Twelve impenetrable particles of unequal masses

Point particles of masses 1, 1, 6, 3, 6, 3, 2, 3, 6, 1, 1 and 2 keep that order in a hard box of length 1. H = −Σ(1/mᵢ)∂ᵢ², and ψ vanishes at every contact, so this is a billiard in a 12-simplex. Bound its ground energy E, in units of π².

Bounds are rounded outwards (lower ones down, upper ones up). Percentages come from the printed bounds.

Equal masses m are free fermions with E = 650/m, and adding mass lowers E, so 325/3 ≤ E ≤ 650.

Let s₀, …, s₁₂ be the gaps. Their product φ is positive, and its local energy Hφ/φ, whose minimum is a lower bound (Barta), is 2/(s₀s₁) + 2/(s₁s₂) + 1/(3s₂s₃) + 2/(3s₃s₄) + 1/(3s₄s₅) + 2/(3s₅s₆) + 1/(s₆s₇) + 2/(3s₇s₈) + 1/(3s₈s₉) + 2/(s₉s₁₀) + 2/(s₁₀s₁₁) + 1/(s₁₁s₁₂). Apply AM–GM with the weights (8, 7, 2, 5, 3, 5, 5, 5, 2, 7, 6, 6)/61. The resulting monomial is least at s = (8, 15, 9, 7, 8, 8, 10, 10, 7, 9, 13, 12, 6)/122, so π²E ≥ 8×61³/(6¹²·7²⁸·8³²·9¹⁸·10²⁵·12²²·13¹³·15³⁰·18³)^(1/61), or E ≥ 195.8.

Dropping the kinetic energy of every (k + 1)-th particle turns it into a wall that may stand anywhere. A block between walls costs e/length², and by Hölder the blocks together cost at least (Σ∛e)³. Unequal blocks are triangles and tetrahedra, certified by finite elements. Their e and all cube roots are rounded down.

k | frozen particles | blocks' masses and e | cost
1 | 1, 3, 5, 7, 9, 11 | (1) 1; (3) 1/3; (3) 1/3; (3) 1/3; (1) 1; (2) 1/2 | (1 + 0.693 + 0.693 + 0.693 + 1 + 0.793)³ ≥ 115.6
1 | 2, 4, 6, 8, 10, 12 | (1) 1; (6) 1/6; (6) 1/6; (2) 1/2; (6) 1/6; (1) 1 | (1 + 0.550 + 0.550 + 0.793 + 0.550 + 1)³ ≥ 87.70
2 | 1, 4, 7, 10 | (1, 6) 2.475; (6, 3) 1.214; (3, 6) 1.214; (1, 2) 3.643 | (1.352 + 1.066 + 1.066 + 1.538)³ ≥ 126.6
2 | 2, 5, 8, 11 | (1) 1; (6, 3) 1.214; (3, 2) 2.062; (6, 1) 2.475; (2) 1/2 | (1 + 1.066 + 1.272 + 1.352 + 0.793)³ ≥ 164.8
2 | 3, 6, 9, 12 | (1, 1) 5; (3, 6) 1.214; (2, 3) 2.062; (1, 1) 5 | (1.709 + 1.066 + 1.272 + 1.709)³ ≥ 190.7
3 | 1, 5, 9 | (1, 6, 3) 6.416; (3, 2, 3) 5.325; (1, 1, 2) 11.25 | (1.858 + 1.746 + 2.240)³ ≥ 199.5
3 | 2, 6, 10 | (1) 1; (6, 3, 6) 2.964; (2, 3, 6) 4.415; (1, 2) 3.643 | (1 + 1.436 + 1.640 + 1.538)³ ≥ 176.9
3 | 3, 7, 11 | (1, 1) 5; (3, 6, 3) 3.907; (3, 6, 1) 6.416; (2) 1/2 | (1.709 + 1.575 + 1.858 + 0.793)³ ≥ 209.0
3 | 4, 8, 12 | (1, 1, 6) 8.718; (6, 3, 2) 4.415; (6, 1, 1) 8.718 | (2.058 + 1.640 + 2.058)³ ≥ 190.7

Each particle moves in k of its k + 1 rows, so E ≥ 115.6 + 87.70 ≥ 203.3, E ≥ (126.6 + 164.8 + 190.7)/2 ≥ 241.0 and E ≥ (199.5 + 176.9 + 209.0 + 190.7)/3 ≥ 258.7. From above, try Πsᵃ, with a power a for each gap.

gap | adjacent Σ1/m | a | Σ(1/m)/(2a − 1) | mean s
s₀ | 1 | 3/2 | 1/2 | 4/52 = 0.077
s₁ | 1 + 1 = 2 | 2 | 2/3 | 5/52 = 0.096
s₂ | 1 + 1/6 = 7/6 | 3/2 | 7/12 | 4/52 = 0.077
s₃ | 1/6 + 1/3 = 1/2 | 5/4 | 1/3 | 3.5/52 = 0.067
s₄ | 1/3 + 1/6 = 1/2 | 5/4 | 1/3 | 3.5/52 = 0.067
s₅ | 1/6 + 1/3 = 1/2 | 5/4 | 1/3 | 3.5/52 = 0.067
s₆ | 1/3 + 1/2 = 5/6 | 3/2 | 5/12 | 4/52 = 0.077
s₇ | 1/2 + 1/3 = 5/6 | 3/2 | 5/12 | 4/52 = 0.077
s₈ | 1/3 + 1/6 = 1/2 | 5/4 | 1/3 | 3.5/52 = 0.067
s₉ | 1/6 + 1 = 7/6 | 3/2 | 7/12 | 4/52 = 0.077
s₁₀ | 1 + 1 = 2 | 2 | 2/3 | 5/52 = 0.096
s₁₁ | 1 + 1/2 = 3/2 | 7/4 | 3/5 | 4.5/52 = 0.087
s₁₂ | 1/2 | 5/4 | 1/3 | 3.5/52 = 0.067

With Σ(2a + 1) = 52 and the fourth column's sum, Dirichlet's integral gives π²E ≤ 51×50×(61/10)/4. A polynomial factor improves on it:

degree | terms | E ≤ | excess over 258.7 | time
0 | 1 | 394.1 | 52% | 10 ms
1 | 13 | 388.3 | 50% | 10 ms
2 | 91 | 360.1 | 39% | 30 ms
3 | 455 | 351.6 | 36% | 0.9 s

So 258.7 ≤ E ≤ 351.6, where the lower bound is that of k = 3. The last trial state has the mean gaps (0.079, 0.100, 0.083, 0.063, 0.063, 0.063, 0.074, 0.074, 0.063, 0.083, 0.101, 0.091, 0.063).